Hydrogen in a hard sphere with an electric field and a magnetic field

In atomic units and without spin, H = ½(p + A)² − 1/r + 2z, with A = ½(−y, x, 0), in the continuum ball r < 2, with ψ = 0 at its wall. Enclose E, the lowest level with L_z = 0. Levels are counted within that sector.

Bounds are rounded outwards (lower ones and floors down, upper ones up). Gaps come from the printed numbers.

Split off U = 2z + 0.125(x² + y²), which is at least −4 in the ball. The rest, including ½L_z, separates, and local energies bound its first levels:
level | orbital | at least | with U = −4
1 | 1s | −0.126 | −4.126
2 | 2p | 1.576 | −2.424
3 | 3d | 3.327 | −0.673
4 | 2s | 3.327 | −0.673
5 | 4f | 5.342 | 1.342

Try f = (2 − r)Y(0, 0), where Y(ℓ, m) are normalized spherical harmonics with Condon–Shortley signs.
  zY(0, 0) = r[(√3/3)Y(1, 0)], and ⟨r⟩ = 1.
  (x² + y²)Y(0, 0) = r²[(2/3)Y(0, 0) − (2√5/15)Y(2, 0)], and ⟨r²⟩ = 8/7.
With ⟨½p²⟩ = 5/4 and ⟨1/r⟩ = 5/4, E ≤ 1.25 − 1.25 + 2/21 ≤ 0.096, and the variance is 2.239. Temple's bound E ≥ ⟨H⟩ − variance/(ρ − ⟨H⟩) needs a floor ρ under level 2 but above ⟨H⟩, and −2.424 is too low.

To raise it, replace U by sU − 4(1 − s), so that every level rises with s. A floor ρ for one level then stays valid at larger s. There, each negative root of (H − ρ)v = μ(H − ρ)²v in a basis gives a floor ρ + 1/μ for one of the levels below (Lehmann). With 105 polynomials, and each s chosen beforehand from their Ritz values:
s | floor used | new floors, from level 1 | seconds, given the matrices
0.45 | 1.342 for level 5 | −2.431, −0.701, 1.108, 1.216 | 0.005
0.95 | 1.108 for level 3 | −0.857, 1.037 | 0.006
With ρ = 1.037 as the floor for level 2, the single function f gives about 0.0952 − 2.239/0.9418, so E ≥ −2.3. Four orthogonal functions, each normalized, do better:
function | row of H | row of H² | coefficient
(2 − r)Y(0, 0) | 0.095, 1.234, 0, −0.051 | 2.248, 2.906, 2.068, 1.399 | 10
r(2 − r)Y(1, 0) | 1.234, 1.833, 1.007, 1.333 | 2.906, 9.637, 17.328, 8.097 | −6
r(2 − r)(r − 5/4)Y(1, 0) | 0, 1.007, 7.129, 0.620 | 2.068, 17.328, 89.445, 10.403 | 1
r²(2 − r)Y(2, 0) | −0.051, 1.333, 0.620, 3.871 | 1.399, 8.097, 10.403, 28.028 | 1
That mixture has ⟨H⟩ ≈ −89.452/138 ≈ −0.648, ⟨H²⟩ ≈ 125.531/138 ≈ 0.910 and variance 0.490, so −0.94 ≤ E ≤ −0.64.

Lehmann's lower bound is Temple's for the best mixture. Here it and Ritz's upper bound use polynomials in r, x, y and z that vanish at the wall, and Δ ≈ 1.92 is the distance to level 2.
degree | functions | Lehmann from 1.037 | Ritz | gap/Δ | seconds, given the matrices
1 | 1 | −2.3 | 0.1 | 1.3 | 0.003
2 | 3 | −0.93 | −0.56 | 0.19 | 0.004
3 | 6 | −0.743 | −0.689 | 0.028 | 0.003
4 | 10 | −0.7226 | −0.7125 | 0.0053 | 0.004
5 | 15 | −0.7167 | −0.7149 | 9.4e-4 | 0.004
7 | 28 | −0.715127 | −0.715114 | 6.8e-6 | 0.004
9 | 45 | −0.715114782 | −0.715114753 | 1.5e-8 | 0.006
The first floor, −2.424, is below E itself.

The best function has ⟨z⟩ ≈ −0.632 (f has 0) and ⟨x² + y²⟩ ≈ 0.540 (f has 0.762), and its largest weights are 0.70467 on Y(0, 0), 0.26116 on Y(1, 0), 0.03201 on Y(2, 0), 0.00207 on Y(3, 0) and 8.3e-5 on Y(4, 0) (uncertified).

Scaling the applied fields:
factor | steps in s | level 2's floor before | after | lower | upper
0.1 | 1 | 1.176 | 1.571 | −0.13113 | −0.13112
0.3 | 1 | 0.376 | 1.532 | −0.17997 | −0.17996
0.7 | 2 | −1.224 | 1.370 | −0.42024 | −0.42023
1 | 2 | −2.424 | 1.037 | −0.71512 | −0.71511
1.3 | 5 | −3.624 | 1.019 | −1.09246 | −1.09245